Which orbitals give the best lower bound from a few operators: 5 electrons in 4 orbitals of the radical [CH2]N=C=C with its N–C3 bond stretched to 1.65 Å

The radical C₃H₄N (SMILES [CH2]N=C=C, with its heavy atoms numbered from the left), with its N–C3 bond stretched from 1.22 to 1.65 Å. We keep 5 electrons in 4 localized ROHF/cc-pVDZ orbitals of the doublet, and freeze the other 24. Filled in the mean field: 1 = sp(N), 2 = σ(N–C3). Half filled: 3 = p(C3). Empty: 4 = σ*(N–C3).

Let a_p and b_p remove an up and a down electron from orbital p, and E_pq = a_p†a_q + b_p†b_q. Then H = Σ h_pq E_pq + ½ Σ (pq|rs) (E_pq E_rs − δ_qr E_ps) is defined by these rounded integrals, with h_pq = h_qp and (pq|rs) = (qp|rs) = (rs|pq). Any others are set to zero. That can drop small repulsion integrals, apart from their mean field, which we add to h. With that and the rounding, this H is only a model of the active space. Energies are in millihartree.
h11 = −2495, h22 = −2758, h33 = −1714, h44 = −2124, h12 = −231, h13 = −30, h14 = −90, h23 = 37, h24 = −196, h34 = 2
(11|11) = 732, (11|22) = 486, (11|33) = 287, (11|44) = 513, (22|22) = 659, (22|33) = 422, (22|44) = 642, (33|33) = 503, (33|44) = 449, (44|44) = 675
(12|12) = 31, (13|13) = 12, (14|14) = 31, (23|23) = 31, (24|24) = 179, (34|34) = 32
(11|12) = 34, (11|13) = 52, (11|14) = 17, (11|23) = −17, (11|24) = 136, (11|34) = −3, (22|12) = 30, (22|14) = 32, (22|23) = −6, (22|24) = 33, (22|34) = −3, (33|12) = 11, (33|13) = −29, (33|14) = 16, (33|23) = 3, (33|24) = −100, (33|34) = 11, (44|12) = 28, (44|13) = 2, (44|14) = 30, (44|23) = −10, (44|24) = 27
(12|14) = 24, (12|23) = −7, (12|24) = 8, (12|34) = 9, (13|14) = −3, (13|23) = −2, (13|24) = 30, (13|34) = −2, (14|23) = 4, (14|24) = 2, (23|24) = −9, (23|34) = −28, (24|34) = −10

E₀ is the lowest energy of this finite-basis H for 5 electrons with total spin 1/2. ⟨H⟩ is linear in the moments γ_pq = ⟨E_pq⟩ and Γ(pq|rs) = ⟨E_pq E_rs⟩ − δ_qr γ_ps, the spin-free one- and two-electron reduced density matrices (RDMs). As H is real, we can take the state to be real, with γ_pq = γ_qp and Γ(pq|rs) = Γ(rs|pq) = Γ(qp|sr). Minimizing ⟨H⟩ over all values of the moments that meet a chosen set of necessary conditions is a semidefinite program, and gives a lower bound (the variational 2-RDM method, or bootstrap).

Our operators are the excitations E_pq, the triplet excitations M_pq = √6 b_p†a_q, the singlet pairs S_pq = b_q a_p + b_p a_q, the triplet pairs T_pq = √6 a_q a_p, the hole pairs S† and T†, and c_p = √2 a_p and c†. The square roots only clear fractions. Averaging a state over all directions of its spin leaves γ and Γ unchanged, so we always do so, for trial states too. Then γ and Γ determine the averages of our operators' products. Normal ordering gives
⟨E_pq†E_rs⟩ = δ_pr γ_qs + Γ(qp|rs)
⟨M_pq†M_rs⟩ = 3δ_pr γ_qs − Γ(qp|rs) − 2Γ(qs|rp)
⟨S_pq†S_rs⟩ = Γ(pr|qs) + Γ(ps|qr)
⟨T_pq†T_rs⟩ = Γ(pr|qs) − Γ(ps|qr)
⟨c_p†c_q⟩ = γ_pq
For holes, replace γ_pq by 2δ_pq − γ_pq, and add 2δ_pq w_rs + 2δ_rs w_pq − δ_ps w_rq − δ_rq w_ps to each Γ(pq|rs), where w = δ − γ.

The N-representability conditions that we impose are:
- Sum rules, two for the number of electrons and one for the total spin: Σ γ_pp = 5, Σ_r Γ(pq|rr) = 4γ_pq and Σ Γ(pq|qp) = −4.
- Box bounds: 0 ≤ γ_pp ≤ 2, 0 ≤ Γ(pp|qq) ≤ 4, and any other γ is within ±1 and Γ within ±2.
- ⟨A†A⟩ ≥ 0 for each single operator A above.
- The square O†O has ⟨O†O⟩ ≥ 0 for every real combination O of the operators in a chosen basis, so that their moment matrix ⟨A†B⟩ is positive semidefinite. It has a block for each type of operator, and the constant 1 counts as type E. Complete blocks give the P (S, T), Q (S†, T†) and G (E, M) conditions.

This H is small enough to diagonalize, so we do that first. To make a trial state, we take the main kets of the exact lowest state, and optimize and round their amplitudes. This trial state, which we don't normalize, gives an upper bound. In its kets, pq creates the singlet pair a_p†b_q† + a_q†b_p†, pp creates a_p†b_p†, and a lone p creates a_p†.
ψ = 100|11 22 3⟩ − 12|11 44 3⟩ + 5|11 23 4⟩ + 3|11 24 3⟩ + 2|22 33 1⟩ − 2|22 44 3⟩ + 2|24 33 1⟩ − |11 33 4⟩ − |12 44 3⟩
Its energy is U ≈ −7598.321, and its correlation energy, counted from its first ket, is 26. The orbitals hold 2.00, 1.97, 1.00 and 0.03 electrons. By the gap we mean U minus the lower bound, and by a gain or loss a rise or fall of the lower bound. We also solve with complete blocks beforehand, and use that bound and E₀ to judge our progress and decide when to stop.

We start with these operators in the basis:
Complete blocks: S†
The bound is then −8981.

A complete block is the same condition in any orbitals, but a few operators are not, and nor are the box bounds. We add up to 20 operators in these orbitals, and then start again in delocalized orbitals and atom-centred orbitals that span the same space. To set that budget, we made a first run in each set of orbitals, not shown here. Each could go past 14 operators while its gap was still large, but had to stop once it had 26 or more. They added 20, 24 and 28 respectively, and the third was cut off with its gap still large. We took the smallest number, but at least 14. At each step we look for single operators or small groups that would rule out the current minimizer, and shortlist them, mainly by cheap estimates that use ψ. We try each candidate by solving again, and keep the one that raises the bound most per operator. Those that we show or work through are picked afterwards: the winner, and a sample that favours large gains and violations. Choices are made before rounding, and ties or very near ties are broken arbitrarily. Gains, losses and computed bounds follow from the rounded gaps, so a very small gain or loss shows as zero. Moments, matrix entries, weights and other diagnostics are each rounded from unrounded values, so they can disagree in the last digits, or show as zero when small. Numbers are computed in floating point unless they are called proved. Proved bounds are rounded outwards, and the windows between them come from the printed numbers, as do percentages. By the minimizer we mean the optimal moments, taken near their analytic centre if they aren't unique.

The dual solution is a certificate: it writes ⟨H⟩ as the bound plus nonnegative terms, such as weighted squares. A term's slack is its value in ψ, so the slacks add up to the gap and show where the bound, or ψ, falls short. In a tight certificate, an operator's square can therefore have a large weight only if the operator nearly annihilates ψ. A certificate's split into squares isn't unique, so squares that we quote in different places can come from different splits.

Step 1. The gap is 1383. We try 22 candidates, and show 11.
Terms with most slack, taking at most one from each block: 200(2 − Γ(24|33)) has 398; 168(2 − Γ(12|41)) has 338; 230(1 − γ12) has 229.
(a) The minimizer has Γ(12|41) = 2 (−0.01 in ψ; coefficient 48 in ⟨H⟩, counting every term with this moment) and Γ(11|24) = −1.95 (0.02 in ψ; coefficient 272 in ⟨H⟩). For A = T12† and B = T14†,
⟨A†A⟩ = 6 − 3γ11 − 3γ22 + Γ(11|22) − Γ(12|21) = 0
⟨A†B⟩ = −3γ24 + Γ(11|24) − Γ(12|41) = −4.09, ⟨B†B⟩ = 6 − 3γ11 − 3γ44 + Γ(11|44) − Γ(14|41) = 0
So O = A + B has ⟨O†O⟩ = −8.2, against less than 0.01 in ψ.
Adding T12† and T14† would constrain Γ(12|41), whose box-bound term has slack 338. They gain 546.
(b) The minimizer has Γ(12|31) = −2 (0.00 in ψ; coefficient 0 in ⟨H⟩) and Γ(14|22) = −2 (0.00 in ψ; coefficient 64 in ⟨H⟩). For A = T12†, B = T13† and C = T24†,
⟨A†A⟩ = 6 − 3γ11 − 3γ22 + Γ(11|22) − Γ(12|21) = 0
⟨A†B⟩ = −3γ23 + Γ(11|23) − Γ(12|31) = 4.15, ⟨B†B⟩ = 6 − 3γ11 − 3γ33 + Γ(11|33) − Γ(13|31) = 0
⟨A†C⟩ = 3γ14 + Γ(12|24) − Γ(14|22) = 3.72, ⟨B†C⟩ = Γ(12|34) − Γ(14|32) = −4.00, ⟨C†C⟩ = 6 − 3γ22 − 3γ44 + Γ(22|44) − Γ(24|42) = 0.02
So O = A − B − C has ⟨O†O⟩ = −24, against less than 0.1 in ψ.
Adding T12†, T13† and T24† would constrain Γ(12|31), Γ(14|22) and Γ(12|34), whose box-bound terms have slack 40 + 20 + 20 = 80. They gain 71.
(c) The minimizer has γ12 = 1 (0.00 in ψ; coefficient −462 in ⟨H⟩), γ22 = 1.95 and Γ(12|21) = −1.95. For O = E12 − 0.6,
⟨O†O⟩ = [γ22 + Γ(12|21)] + 0.36 − 1.2γ12 = 0.00 + 0.36 − 1.20 = −0.84, against 0.36 in ψ.
Adding the constant and E12 would constrain γ12, whose box-bound term has slack 229. They gain 185.
Gains from other candidates: E12 and E14 → 430; E24 and E33 → 464; M12 and M14 → 342; T23 and T34 → 452; T12† and T13† → 49; T12†, T14† and T23† → 650; T13† and T24† → 20; T14† and T24† → 52.
We keep T12† and T14†. Since T14† puts an electron into the nearly full sp(N), it nearly annihilates ψ, and its square averages to only 0.0024 there. The new certificate has T14† in the square of T12† + 0.66 T14†, with weight 107, and its cross terms with T14† supply 142 of the coefficient 272 of Γ(11|24) in ⟨H⟩.

In tables, O combines the new operators, and perhaps some already in the basis, so that its square has a negative average at the minimizer.

Step 2. The gap is 837. We try 22 candidates, and show 7.
Terms with most slack: 230(1 − γ12) has 229; 84(2 + Γ(11|24)) has 170.
The off-diagonal moments that lower the minimizer's energy most, relative to ψ, are Γ(11|24) = −2 (0.02 in ψ; coefficient 272 in ⟨H⟩), γ12 = 1 (0.00 in ψ; coefficient −462 in ⟨H⟩) and Γ(14|22) = −2 (0.00 in ψ; coefficient 64 in ⟨H⟩).
add | O | ⟨O†O⟩ | in ψ | gain
1, E12 | E12 − 0.6 | −0.83 | 0.36 | 178
M13, M24 | M13 + M24 | −3.9 | 0.09 | 82
T13, T24, T34 | T24 + T34 + 0.8 T13 | −19 | 2.0 | 86
T13† | T13† − T14† | −8.3 | <0.01 | 66
T13†, T23†, T24† | T12† − 0.9 T13† − 0.8 T24† − 0.5 T23† | −23 | <0.1 | 475
T13†, T23†, T24†, T34† | T13† + T24† + 0.9 T34† + 0.5 T23† | −24 | 2.5 | 778
T13†, T23†, T34† | T14† − 0.9 T13† − 0.9 T23† − 0.8 T34† | −27 | 2.0 | 454
We keep T13†, T23†, T24† and T34†.

If a square averages to −v at the minimizer, forcing it up to zero should raise the bound by about kv²/2, where k is its stiffness. A new operator often gains more than that, since it allows other squares too. One extra solve gives the stiffness of every square: 1/k = gᵀ(∇²Φ)⁻¹g, where g is the gradient of that average with respect to the independent moments, and Φ = −μ Σ log det is the interior-point solver's barrier, summed over the blocks and scalar inequalities, at the central path's point with μ = gap/200. These estimates can be a poor guide, so we leave them out at steps where box bounds account for much of the gap.

Step 3. The gap is 58.8. We try 22 candidates, and show 12.
(a) The minimizer has Γ(24|44) = −0.23 (0.00 in ψ; coefficient 54 in ⟨H⟩), Γ(22|44) = 0.03, Γ(24|42) = −0.01 and Γ(44|44) = 0.06. For O = S24 + 0.9 S44,
⟨O†O⟩ = [Γ(22|44) + Γ(24|42)] + 1.62Γ(44|44) + 3.6Γ(24|44) = 0.02 + 0.10 − 0.83 = −0.71, against 0.046 in ψ.
Adding S24 and S44 would give the enlarged matrix the lowest eigenvalue −0.38, whose eigenvector's square has stiffness 250, which suggests a gain of 18. They gain 17.9.
(b) The minimizer has Γ(33|34) = −0.52 (0.00 in ψ; coefficient 22 in ⟨H⟩), Γ(33|33) = 0.02, Γ(33|44) = 0.09 and Γ(34|43) = −0.09. For O = S33 + S34,
⟨O†O⟩ = 2Γ(33|33) + [Γ(33|44) + Γ(34|43)] + 4Γ(33|34) = 0.04 + 0.00 − 2.08 = −2.04, against 0.02 in ψ.
Adding S33 and S34 would give eigenvalue −1.0 and stiffness 130, so we expect 65, except that a gain can't exceed the gap. They gain 9.5.
(c) The minimizer has Γ(34|44) = 0.52 (0.00 in ψ; coefficient 0 in ⟨H⟩), γ34 = −0.41 (0.00 in ψ; coefficient 4 in ⟨H⟩), γ33 = 1.00 and γ44 = 0.09. For O = M44 + 0.6 M43,
⟨O†O⟩ = [3γ44 − 3Γ(44|44)] + 0.36[3γ33 − 2Γ(33|44) − Γ(34|43)] + 1.2[3γ34 − 3Γ(34|44)] = 0.09 + 1.05 − 3.35 = −2.21, against 1.1 in ψ.
Adding M43 and M44 would give eigenvalue −1.6 and stiffness 27, so we expect 35. They gain 7.7.
Gains from other candidates: E22 and E34 → 6.8; E33 and E34 → 9.1; E34 and E44 → 9.3; M22 and M23 → 4.1; M33, M43 and M44 → 7.8; M34 and M44 → 8.8; S24, S34 and S44 → 31.5; S34 and S44 → 9.2; T23 and T24 → 6.3.
We keep S24, S34 and S44. Since S44 takes an electron from the nearly empty σ*(N–C3), it nearly annihilates ψ, and its square averages to only 0.059 there. The new certificate has S44 in the square of S24 + 0.44 S44 − 0.14 S34, with weight 83.

Step 4. The gap is 27.25. We try 22 candidates, and show 9.
Terms with most slack: the square of S22† + 0.46 S33† − 0.41 S23† + 0.29 S44† + … with weight 89 has 10; the square of T23† + 0.57 T12† + 0.41 T13† − 0.18 T14† + … with weight 65 has 6.
add | lowest eigenvector of the enlarged matrix | eigenvalue −v | eigenvector's square in ψ | k | kv²/2 | gain
E14, E34 | 0.8 E34 + 0.6 E14 | −0.032 | 0.016 | 260 | 0.13 | 0.25
E14, E34, E43 | 0.9 E34 + 0.5 E14 + 0.2 E43 | −0.077 | 0.061 | 260 | 0.77 | 1.51
E14, E44 | 0.8 E14 + 0.5 E44 | −0.032 | 0.019 | 580 | 0.30 | 0.36
E34, E43 | E34 + 0.2 E43 | −0.048 | 0.066 | 670 | 0.77 | 1.08
M14, M44 | 0.8 M14 − 0.7 M44 | −0.22 | 0.009 | 39 | 0.94 | 1.02
M21, M22 | 0.9 M22 − 0.4 M21 | −0.037 | 0.023 | 1300 | 0.89 | 1.67
S14 | 0.7 S14 + 0.7 S44 + 0.4 S34 + 0.03 S24 | −0.15 | 0.042 | 99 | 1.1 | 1.25
S22 | 0.9 S44 + 0.5 S24 + 0.2 S34 + 0.2 S22 | −0.081 | 0.017 | 560 | 1.8 | 2.73
S33 | 0.7 S44 + 0.7 S33 + 0.1 S24 + … | −0.33 | 0.033 | 37 | 2.0 | 2.76
We keep S33, which takes a singlet pair from p(C3). The new certificate has S33 in the square of S24 + 0.44 S44 − 0.21 S34 + 0.16 S33, with weight 82, and its cross terms with S33 supply 23 of the coefficient 32 of Γ(34|34) in ⟨H⟩.

Steps 5 to 10, showing only what we keep:
step | gap | add | O | ⟨O†O⟩ | in ψ | gain
5 | 24.49 | S22 | S44 + 0.2 S22 | −0.063 | 0.028 | 3.21
6 | 21.28 | S14 | S14 + 0.8 S44 | −0.21 | 0.071 | 2.85
7 | 18.43 | E24, E31, E42 | E24 + 0.3 E31 + 0.2 E42 | −0.067 | 0.081 | 5.94
8 | 12.49 | S23 | S34 − 0.2 S23 | −0.060 | 0.026 | 3.00
9 | 9.49 | S12 | S44 + 0.7 S24 + 0.15 S22 − 0.1 S12 | −0.021 | 0.020 | 0.98
10 | 8.51 | E11, E13, E33 | E24 − 0.5 E33 + 0.4 E13 + 0.3 E11 + 0.2 E42 | −0.031 | 0.022 | 1.61

With 20 operators added, the bound is −7605.22 and the gap is 6.90.

The sum-of-squares certificate for the conditions that we chose, rounded to rational numbers and verified in exact arithmetic, proves E₀ ≥ −7605.22. These are some of its main squares:
weight | operator | slack
362 | E24 − 0.24 E33 + 0.16 E13 + 0.15 E42 + … | 0.7
82 | S34 − 0.16 S23 − 0.14 S24 + 0.12 S33 + … | 1.5
47 | S44 + 0.15 S14 + 0.14 S22 + 0.14 S33 + … | 0.4
To see why E24 and E42 go together, note that E24|11 44 3⟩ = E42|11 22 3⟩. These kets have amplitudes −12 and 100 in ψ, so they cancel in E24 + 0.12 E42. Its square averages to 0.0020 in ψ, against 0.030 for E24 alone.
Note that S34|11 23 4⟩ = S23|11 22 3⟩ and S34|11 24 3⟩ = S23|11 22 3⟩. In ψ, |11 23 4⟩, |11 24 3⟩ and |11 22 3⟩ have amplitudes 5, 3 and 100, so they cancel in S34 − 0.08 S23. Its square averages to 0.014 in ψ, against 0.022 for S34 alone.
Note that S44|11 44 3⟩ = S22|11 22 3⟩. These kets have amplitudes −12 and 100 in ψ, so they cancel in S44 + 0.12 S22. Its square averages to 0.0024 in ψ, against 0.059 for S44 alone.

With the trial state, we have proved −7605.22 ≤ E₀ ≤ −7598.32, a window of 6.90, or 27% of ψ's correlation energy. Our earlier diagonalization gave E₀ ≈ −7598.83, so the lower bound is off by 6.39 and the upper by 0.51.

Now take delocalized orbitals. In terms of the first set of orbitals χ, they are:
1 = sp(N) + σ(N–C3) ≈ 0.47χ1 + 0.88χ2
2 = sp(N) − σ(N–C3) ≈ 0.88χ1 − 0.47χ2
3 = p(C3) ≈ χ3
4 = σ*(N–C3) ≈ χ4
The integrals are rounded afresh, so E₀ may change a little:
h11 = −2892, h22 = −2361, h33 = −1714, h44 = −2124, h12 = −21, h13 = 19, h14 = −215, h23 = −42, h24 = 12, h34 = 2
(11|11) = 676, (11|22) = 539, (11|33) = 401, (11|44) = 637, (22|22) = 611, (22|33) = 307, (22|44) = 518, (33|33) = 503, (33|44) = 449, (44|44) = 675
(12|12) = 84, (13|13) = 25, (14|14) = 149, (23|23) = 18, (24|24) = 61, (34|34) = 32
(11|13) = −8, (11|14) = 78, (11|23) = 16, (11|24) = 14, (11|34) = 4, (22|12) = 66, (22|13) = 12, (22|14) = 95, (22|23) = 41, (22|24) = −50, (22|34) = −11, (33|12) = −50, (33|13) = −11, (33|14) = −80, (33|23) = −27, (33|24) = 61, (33|34) = 11, (44|12) = −38, (44|13) = −8, (44|14) = 38, (44|23) = 7, (44|24) = 14
(12|13) = 3, (12|14) = 45, (12|23) = 23, (12|24) = −16, (12|34) = 5, (13|14) = 7, (13|23) = −9, (13|34) = −25, (14|23) = 25, (14|24) = −60, (14|34) = −9, (23|24) = −19, (23|34) = 12, (24|34) = 4

As before, we first diagonalize H, solve with complete blocks, and make a trial state:
ψ = 100|11 22 3⟩ − 9|22 44 3⟩ − 6|11 44 3⟩ − 5|12 44 3⟩ − 4|11 23 4⟩ + 4|13 22 4⟩ − 2|11 24 3⟩ + 2|11 33 2⟩ − 2|11 33 4⟩ + 2|14 22 3⟩ + 2|14 33 2⟩
Its energy is U ≈ −7598.658, and its correlation energy, counted from its first ket, is 27. The orbitals hold 1.98, 1.98, 1.00 and 0.04 electrons.

With the same starting basis, the bound is −9186.

Step 1. The gap is 1587. We try 22 candidates, and show 9.
(a) The minimizer has Γ(14|22) = −2 (0.00 in ψ; coefficient 190 in ⟨H⟩) and Γ(12|24) = 2 (0.00 in ψ; coefficient −32 in ⟨H⟩). For A = T12† and B = T24†,
⟨A†A⟩ = 6 − 3γ11 − 3γ22 + Γ(11|22) − Γ(12|21) = 0
⟨A†B⟩ = 3γ14 + Γ(12|24) − Γ(14|22) = 4.05, ⟨B†B⟩ = 6 − 3γ22 − 3γ44 + Γ(22|44) − Γ(24|42) = 0
So O = A − B has ⟨O†O⟩ = −8.1, against 0.01 in ψ.
Adding T12† and T24† would constrain Γ(14|22) and Γ(12|24), whose box-bound terms have slack 114 + 100 = 214. They gain 473.
(b) The minimizer has Γ(14|22) = −2 (0.00 in ψ; coefficient 190 in ⟨H⟩) and Γ(12|24) = 2 (0.00 in ψ; coefficient −32 in ⟨H⟩). For A = T12†, B = T14† and C = T24†,
⟨A†A⟩ = 6 − 3γ11 − 3γ22 + Γ(11|22) − Γ(12|21) = 0
⟨A†B⟩ = −3γ24 + Γ(11|24) − Γ(12|41) = 4.16, ⟨B†B⟩ = 6 − 3γ11 − 3γ44 + Γ(11|44) − Γ(14|41) = 0
⟨A†C⟩ = 3γ14 + Γ(12|24) − Γ(14|22) = 4.05, ⟨B†C⟩ = −3γ12 + Γ(12|44) − Γ(14|42) = −3.92, ⟨C†C⟩ = 6 − 3γ22 − 3γ44 + Γ(22|44) − Γ(24|42) = 0
So O = A − B − C has ⟨O†O⟩ = −24, against less than 0.1 in ψ.
Adding T12†, T14† and T24† would constrain Γ(12|41), Γ(14|22) and Γ(12|24), whose box-bound terms have slack 116 + 114 + 100 = 330. They gain 950.
(c) The minimizer has Γ(12|44) = −1.94 (0.03 in ψ; coefficient −76 in ⟨H⟩) and Γ(14|42) = 1.95 (−0.02 in ψ; coefficient −120 in ⟨H⟩). For A = T14, B = T24 and C = T23,
⟨A†A⟩ = Γ(11|44) − Γ(14|41) = 0.10
⟨A†B⟩ = Γ(12|44) − Γ(14|42) = −3.89, ⟨B†B⟩ = Γ(22|44) − Γ(24|42) = 0.12
⟨A†C⟩ = Γ(12|43) − Γ(13|42) = −4.00, ⟨B†C⟩ = Γ(22|34) − Γ(23|42) = −4, ⟨C†C⟩ = Γ(22|33) − Γ(23|32) = 2.90
So O = A + B + 0.8C has ⟨O†O⟩ = −19, against 2.1 in ψ.
Adding T14, T23 and T24 would constrain Γ(22|34), Γ(12|43) and Γ(23|42), whose box-bound terms have slack 24 + 20 + 18 = 62. They gain 144.
Gains from other candidates: E12 and E33 → 184; E14 and E33 → 431; E21, E33 and E41 → 476; M21 and M24 → 270; T13 and T34 → 441; T12†, T13† and T14† → 315.
We keep T12†, T14† and T24†.

Step 2. The gap is 637. We try 22 candidates, and show 13.
Terms with most slack: 164(1 + γ14) has 164; 44(2 + Γ(14|23)) has 86.
(a) The minimizer has Γ(12|44) = −2 (0.03 in ψ; coefficient −76 in ⟨H⟩) and Γ(14|32) = −2.00 (0.00 in ψ; coefficient 50 in ⟨H⟩). For A = T14, B = T24 and C = T13,
⟨A†A⟩ = Γ(11|44) − Γ(14|41) = 0.12
⟨A†B⟩ = Γ(12|44) − Γ(14|42) = −2.99, ⟨B†B⟩ = Γ(22|44) − Γ(24|42) = 0.17
⟨A†C⟩ = Γ(11|34) − Γ(13|41) = 4.00, ⟨B†C⟩ = Γ(12|34) − Γ(14|32) = 4.00, ⟨C†C⟩ = Γ(11|33) − Γ(13|31) = 2.83
So O = A + B − 0.9C has ⟨O†O⟩ = −18, against 2.6 in ψ.
Adding T13, T14 and T24 would constrain Γ(12|34), Γ(12|44) and Γ(13|41), whose box-bound terms have slack 80 + 41 + 16 = 137. They gain 119.
(b) The minimizer has γ12 = −1.00 (0.02 in ψ; coefficient −42 in ⟨H⟩) and γ14 = −1 (0.00 in ψ; coefficient −430 in ⟨H⟩). For A = T13†, B = T23† and C = T34†,
⟨A†A⟩ = 6 − 3γ11 − 3γ33 + Γ(11|33) − Γ(13|31) = 0
⟨A†B⟩ = −3γ12 + Γ(12|33) − Γ(13|32) = 4.09, ⟨B†B⟩ = 6 − 3γ22 − 3γ33 + Γ(22|33) − Γ(23|32) = 0.01
⟨A†C⟩ = 3γ14 + Γ(13|34) − Γ(14|33) = −4.25, ⟨B†C⟩ = 3γ24 + Γ(23|34) − Γ(24|33) = 3.94, ⟨C†C⟩ = 6 − 3γ33 − 3γ44 + Γ(33|44) − Γ(34|43) = 2.99
So O = A − B + 0.8C has ⟨O†O⟩ = −19, against 2.2 in ψ.
Adding T13†, T23† and T34† would constrain γ14, Γ(14|23), Γ(12|34), γ24 and 9 more, whose box-bound terms have slack 164 + 86 + 80 + 58 + 164 = 552. They gain 580, and separately they gain 139, 57 and 120.
(c) The minimizer has Γ(12|31) = 2 (0.02 in ψ; coefficient 6 in ⟨H⟩) and Γ(11|23) = −1.98 (−0.04 in ψ; coefficient 32 in ⟨H⟩). For A = T12† and B = T13†,
⟨A†A⟩ = 6 − 3γ11 − 3γ22 + Γ(11|22) − Γ(12|21) = 0
⟨A†B⟩ = −3γ23 + Γ(11|23) − Γ(12|31) = −4.03, ⟨B†B⟩ = 6 − 3γ11 − 3γ33 + Γ(11|33) − Γ(13|31) = 0
So O = A + B has ⟨O†O⟩ = −8.1, against 0.04 in ψ.
Adding T13† would constrain Γ(12|34), Γ(12|31) and Γ(13|41), whose box-bound terms have slack 80 + 20 + 16 = 116. It gains 139.
Gains from other candidates: E12 and E43 → 70; E21 and E34 → 80; E31 and E34 → 144; E41 and E44 → 136; M14 and M23 → 77; T24 and T34 → 38; T23† → 57; T34† → 120; c1†, c2† and c4† → 184; c1† and c4† → 106.
We keep T13†, T23† and T34†. The new certificate has T34† in the square of T13† − 0.61 T12† − 0.35 T23† + 0.18 T34† + …, with weight 114, and its cross terms with T34† supply 25 of the coefficient 50 of Γ(14|23) in ⟨H⟩.

Steps 3 to 13, showing only what we keep:
step | gap | add | O | ⟨O†O⟩ | in ψ | gain
3 | 56.7 | S14, S44 | S14 + 0.9 S44 | −0.58 | 0.069 | 11.8
4 | 44.9 | S34 | S34 − 0.9 S44 | −1.7 | 0.09 | 9.2
5 | 35.7 | S24 | S24 − 0.8 S44 | −0.35 | 0.065 | 6.0
6 | 29.73 | S12 | S44 + 0.6 S14 − 0.2 S12 | −0.085 | 0.072 | 2.86
7 | 26.87 | S11 | S44 − 0.2 S12 + 0.1 S11 | −0.045 | 0.034 | 3.63
8 | 23.24 | S33 | S33 + S44 | −0.69 | 0.072 | 3.16
9 | 20.08 | S22 | S44 − 0.2 S12 + 0.13 S11 + 0.1 S22 | −0.028 | 0.032 | 2.25
10 | 17.83 | E14, E32, E41 | E14 + 0.2 E32 + 0.1 E41 | −0.045 | 0.031 | 3.67
11 | 14.16 | E42 | E14 + 0.1 E32 + 0.1 E41 − 0.1 E42 | −0.011 | 0.0089 | 2.35
12 | 11.81 | S13 | S34 − 0.2 S13 | −0.038 | 0.037 | 1.52
13 | 10.29 | E24 | E24 − 0.9 E14 − 0.2 E41 + 0.13 E42 − 0.1 E32 | −0.022 | 0.013 | 1.08

With 20 operators added, the bound is −7607.87 and the gap is 9.21.

The sum-of-squares certificate for the conditions that we chose, rounded to rational numbers and verified in exact arithmetic, proves E₀ ≥ −7607.87. These are some of its main squares:
weight | operator | slack
282 | E14 − 0.35 E24 + 0.13 E41 − 0.08 E42 + … | 0.7
115 | S11† + 0.53 S14† + 0.12 S44† + 0.11 S24† + … | 0.4
60 | S44 + 0.65 S14 − 0.18 S24 − 0.11 S12 + … | 0.6
Note that E14|22 44 3⟩ = E41|11 22 3⟩. These kets have amplitudes −9 and 100 in ψ, so they cancel in E14 + 0.09 E41. Its square averages to 0.0065 in ψ, against 0.022 for E14 alone.

With the trial state, we have proved −7607.87 ≤ E₀ ≤ −7598.65, a window of 9.22, or 34% of ψ's correlation energy. Our earlier diagonalization gave E₀ ≈ −7598.95, so the lower bound is off by 8.92 and the upper by 0.30.

Now take atom-centred orbitals. In terms of the first set of orbitals χ, they are:
1 = sp(N) ≈ 0.99χ1 + 0.13χ3
2 = sp(N→C3) ≈ 0.73χ2 + 0.68χ4
3 = sp(C3→N) ≈ 0.68χ2 − 0.73χ4
4 = p(C3) ≈ −0.13χ1 + 0.99χ3
The integrals are rounded afresh, so E₀ may change a little:
h11 = −2491, h22 = −2656, h33 = −2227, h44 = −1720, h12 = −224, h13 = −95, h14 = 63, h23 = −307, h24 = 21, h34 = 36
(11|11) = 744, (11|22) = 639, (11|33) = 361, (11|44) = 277, (22|22) = 894, (22|33) = 474, (22|44) = 330, (33|33) = 772, (33|44) = 540, (44|44) = 512
(12|12) = 56, (13|13) = 6, (23|23) = 13, (24|24) = 2, (34|34) = 61
(11|12) = 34, (11|13) = 17, (11|14) = −6, (11|23) = −22, (11|24) = −3, (11|34) = −13, (22|12) = 49, (22|13) = 3, (22|14) = −7, (22|23) = −13, (22|24) = −2, (22|34) = −7, (33|12) = 37, (33|13) = −15, (33|14) = −4, (33|23) = 3, (33|34) = −7, (44|12) = 22, (44|13) = −10, (44|23) = −6, (44|34) = −8
(12|13) = −2, (12|14) = −2, (12|23) = 2, (12|24) = −3, (12|34) = −6, (13|34) = −3, (24|34) = 3

As before, we first diagonalize H, solve with complete blocks, and make a trial state:
ψ = 100|11 23 4⟩ + 80|11 22 4⟩ + 69|11 33 4⟩ + 15|22 44 1⟩ + 13|23 44 1⟩ + 9|11 34 2⟩ + 7|33 44 1⟩ − 6|11 33 2⟩ + 5|11 22 3⟩ − 4|12 33 4⟩ − 4|22 33 4⟩
Its energy is U ≈ −7602.613, and its correlation energy, counted from the determinant of its most occupied natural orbitals, is 27. The orbitals hold 1.98, 1.06, 0.94 and 1.02 electrons.

With the same starting basis, the bound is −8413.

Step 1. The gap is 810. We try 22 candidates, and show 12.
Terms with most slack: 178(1 − γ13) has 174; 134(1 − γ12) has 136; the square of S22† + 0.39 S33† + 0.15 S44† + 0.15 S12† + … with weight 76 has 100.
(a) The minimizer has γ13 = 1 (0.03 in ψ; coefficient −190 in ⟨H⟩), γ12 = 1 (−0.02 in ψ; coefficient −448 in ⟨H⟩), γ11 = 1.52, γ22 = 1.00, γ23 = 1 and γ33 = 1.49. For O = c1† + c3† + 0.8 c2†,
⟨O†O⟩ = [2 − γ11] + [2 − γ33] + 0.64[2 − γ22] − 2γ13 − 1.6γ12 − 1.6γ23 = 0.48 + 0.51 + 0.64 − 2.00 − 1.60 − 1.60 = −3.57, against 0.12 in ψ.
Adding c1†, c2† and c3† would constrain γ13, γ12 and γ23, whose box-bound terms have slack 174 + 136 + 26 = 336. They gain 318.
(b) The minimizer has Γ(12|22) = 1.00 (0.00 in ψ; coefficient 98 in ⟨H⟩), Γ(12|21) = −0.52 and Γ(22|22) = 0. For O = E21 − E22,
⟨O†O⟩ = [γ11 + Γ(12|21)] + [γ22 + Γ(22|22)] − 2[γ12 + Γ(12|22)] = 1.00 + 1.00 − 4.00 = −2.00, against 2.5 in ψ.
Adding E21 and E22 would constrain γ12, whose box-bound term has slack 136. They gain 67.
(c) The minimizer has Γ(13|33) = 1.15 (0.03 in ψ; coefficient −30 in ⟨H⟩) and Γ(33|33) = 1.05 (0.32 in ψ). For A = M13, B = M33 and C = M23,
⟨A†A⟩ = 3γ33 − 2Γ(11|33) − Γ(13|31) = 0
⟨A†B⟩ = −3Γ(13|33) = −3.45, ⟨B†B⟩ = 3γ33 − 3Γ(33|33) = 1.33
⟨A†C⟩ = −2Γ(12|33) − Γ(13|32) = −0.45, ⟨B†C⟩ = −3Γ(23|33) = −2.66, ⟨C†C⟩ = 3γ33 − 2Γ(22|33) − Γ(23|32) = 2.29
So O = A + B + 0.5C has ⟨O†O⟩ = −8.1, against 0.70 in ψ.
Adding M13, M23 and M33 gains 264.
Gains from other candidates: M13, M14 and M24 → 88; M14, M24 and M44 → 140; S12 and S22 → 110; S22 and S23 → 91; T12†, T13† and T14† → 16; T12† and T23† → 46; T13†, T14† and T23† → 85; T14† and T23† → 23; c1†, c2† and c4† → 130.
We keep c1†, c2† and c3†. The operator c3† + 1.1 c2† puts an electron into the bonding combination of sp(C3→N) and sp(N→C3), φ3 + 1.1φ2 (where φ_p is orbital p), which already holds 1.96 electrons. So its square averages to only 0.079 in ψ, against 1.1 for c3† alone. The new certificate has c3† in the square of c3† + c2† + 0.61 c1†, with weight 147, and its cross terms with c3† supply −178 of the coefficient −190 of γ13 in ⟨H⟩.

Step 2. The gap is 492. We try 22 candidates, and show 11.
Slack in each block or other part of the certificate, leaving out any that rounds to zero: box bounds 333, single operators 46, S† 102, c† 11.
Terms with most slack: the square of S22† + 0.22 S12† + 0.21 S33† + 0.17 S44† + … with weight 80 has 80; 86(1 + γ14) has 74.
(a) The minimizer has γ24 = −1 (−0.03 in ψ; coefficient 42 in ⟨H⟩) and γ14 = −1 (−0.14 in ψ; coefficient 126 in ⟨H⟩). For A = T12†, B = T14† and C = T24†,
⟨A†A⟩ = 6 − 3γ11 − 3γ22 + Γ(11|22) − Γ(12|21) = 0
⟨A†B⟩ = −3γ24 + Γ(11|24) − Γ(12|41) = 4.23, ⟨B†B⟩ = 6 − 3γ11 − 3γ44 + Γ(11|44) − Γ(14|41) = 0
⟨A†C⟩ = 3γ14 + Γ(12|24) − Γ(14|22) = −3.98, ⟨B†C⟩ = −3γ12 + Γ(12|44) − Γ(14|42) = 4.00, ⟨C†C⟩ = 6 − 3γ22 − 3γ44 + Γ(22|44) − Γ(24|42) = 1.18
So O = A − B + 0.9C has ⟨O†O⟩ = −22, against 0.7 in ψ.
Adding T12†, T14† and T24† would constrain γ14, γ24 and Γ(12|44), whose box-bound terms have slack 74 + 29 + 16 = 119. They gain 69.
(b) The minimizer has Γ(22|23) = 1.04 (0.52 in ψ; coefficient −26 in ⟨H⟩), Γ(22|22) = 0 (0.44 in ψ), Γ(22|33) = 0.87 and Γ(23|32) = 0.74. For O = S22 − 0.7 S23,
⟨O†O⟩ = 2Γ(22|22) + 0.49[Γ(22|33) + Γ(23|32)] − 2.8Γ(22|23) = 0.00 + 0.79 − 2.91 = −2.12, against 0.03 in ψ.
Adding S22 and S23 gains 92.
(c) The minimizer has γ14 = −1 (−0.14 in ψ; coefficient 126 in ⟨H⟩), γ44 = 1.57 (1.02 in ψ) and γ11 = 1.59. For O = c1† − c4†,
⟨O†O⟩ = [2 − γ11] + [2 − γ44] + 2γ14 = 0.41 + 0.43 − 2.00 = −1.16, against 0.73 in ψ.
Adding c4† would constrain γ14 and γ24, whose box-bound terms have slack 74 + 29 = 103. It gains 80.
Gains from other candidates: E12 and E33 → 41; M11 and M41 → 48; M13, M23 and M24 → 58; T13, T14 and T23 → 61; T13† and T14† → 13; T13†, T14† and T23† → 62; T14† and T23† → 23; T14† and T24† → 53.
We keep c4†, which puts an electron into p(C3).

Steps 3 to 15, showing only what we keep:
step | gap | add | O | ⟨O†O⟩ | in ψ | gain
3 | 412 | M22, M32 | M32 + 0.7 M22 | −2.5 | 0.06 | 88
4 | 324 | M13 | M13 + 0.6 M22 | −1.9 | 0.79 | 51
5 | 272.6 | M23 | M13 − 0.9 M23 | −4.3 | 0.72 | 47.6
6 | 225.0 | M14 | M14 + 0.9 M23 − 0.6 M22 | −5.0 | 0.13 | 32.5
7 | 192.5 | M44 | M32 + 0.9 M44 + 0.8 M22 | −2.2 | 2.2 | 28.8
8 | 163.7 | M24 | M13 + 0.9 M24 − 0.7 M23 | −4.4 | 1.5 | 41.2
9 | 122.5 | M12 | M12 + M14 | −2.2 | 0.11 | 20.2
10 | 102.3 | M33 | M33 + 0.8 M13 + 0.7 M23 | −2.2 | 0.43 | 30.5
11 | 71.8 | M42 | M42 − 0.6 M12 | −0.79 | 1.2 | 15.9
12 | 55.9 | M21, M31 | M31 − 0.9 M23 − 0.9 M32 + 0.8 M21 | −1.3 | 0.41 | 17.0
13 | 38.9 | M43 | M42 − 0.7 M43 + 0.6 M21 + 0.5 M31 | −0.45 | 0.28 | 5.5
14 | 33.4 | T12†, T13† | T12† + 0.5 T13† | −0.31 | 0.003 | 10.9
15 | 22.52 | T24† | T13† − 0.7 T24† | −0.30 | 0.36 | 2.82

With 20 operators added, the bound is −7622.31 and the gap is 19.70.

The sum-of-squares certificate for the conditions that we chose, rounded to rational numbers and verified in exact arithmetic, proves E₀ ≥ −7622.32. These are some of its main squares:
weight | operator | slack
163 | S22† + 0.79 S23† + 0.16 S33† − 0.15 S13† + … | 0.8
100 | M32 + 0.61 M22 + 0.25 M13 + 0.17 M12 + … | 3.3
33 | M42 − 0.76 M43 − 0.22 M12 − 0.17 M14 + … | 5.3

With the trial state, we have proved −7622.32 ≤ E₀ ≤ −7602.61, a window of 19.71, or 73% of ψ's correlation energy. Our earlier diagonalization gave E₀ ≈ −7602.96, so the lower bound is off by 19.36 and the upper by 0.35.

Each set of orbitals has its own trial state, and complete blocks would leave them gaps of 2.765, 2.543 and 2.615. So to compare them, we give how far each gap is above that:
operators added, at most | localized orbitals | delocalized orbitals | atom-centred orbitals
0 | 1380 | 1584 | 807
4 | 834 | 634 | 409
8 | 56.0 | 42.4 | 222.4
12 | 15.66 | 20.70 | 99.7
16 | 6.72 | 15.29 | 36.3
20 | 4.13 | 6.67 | 17.08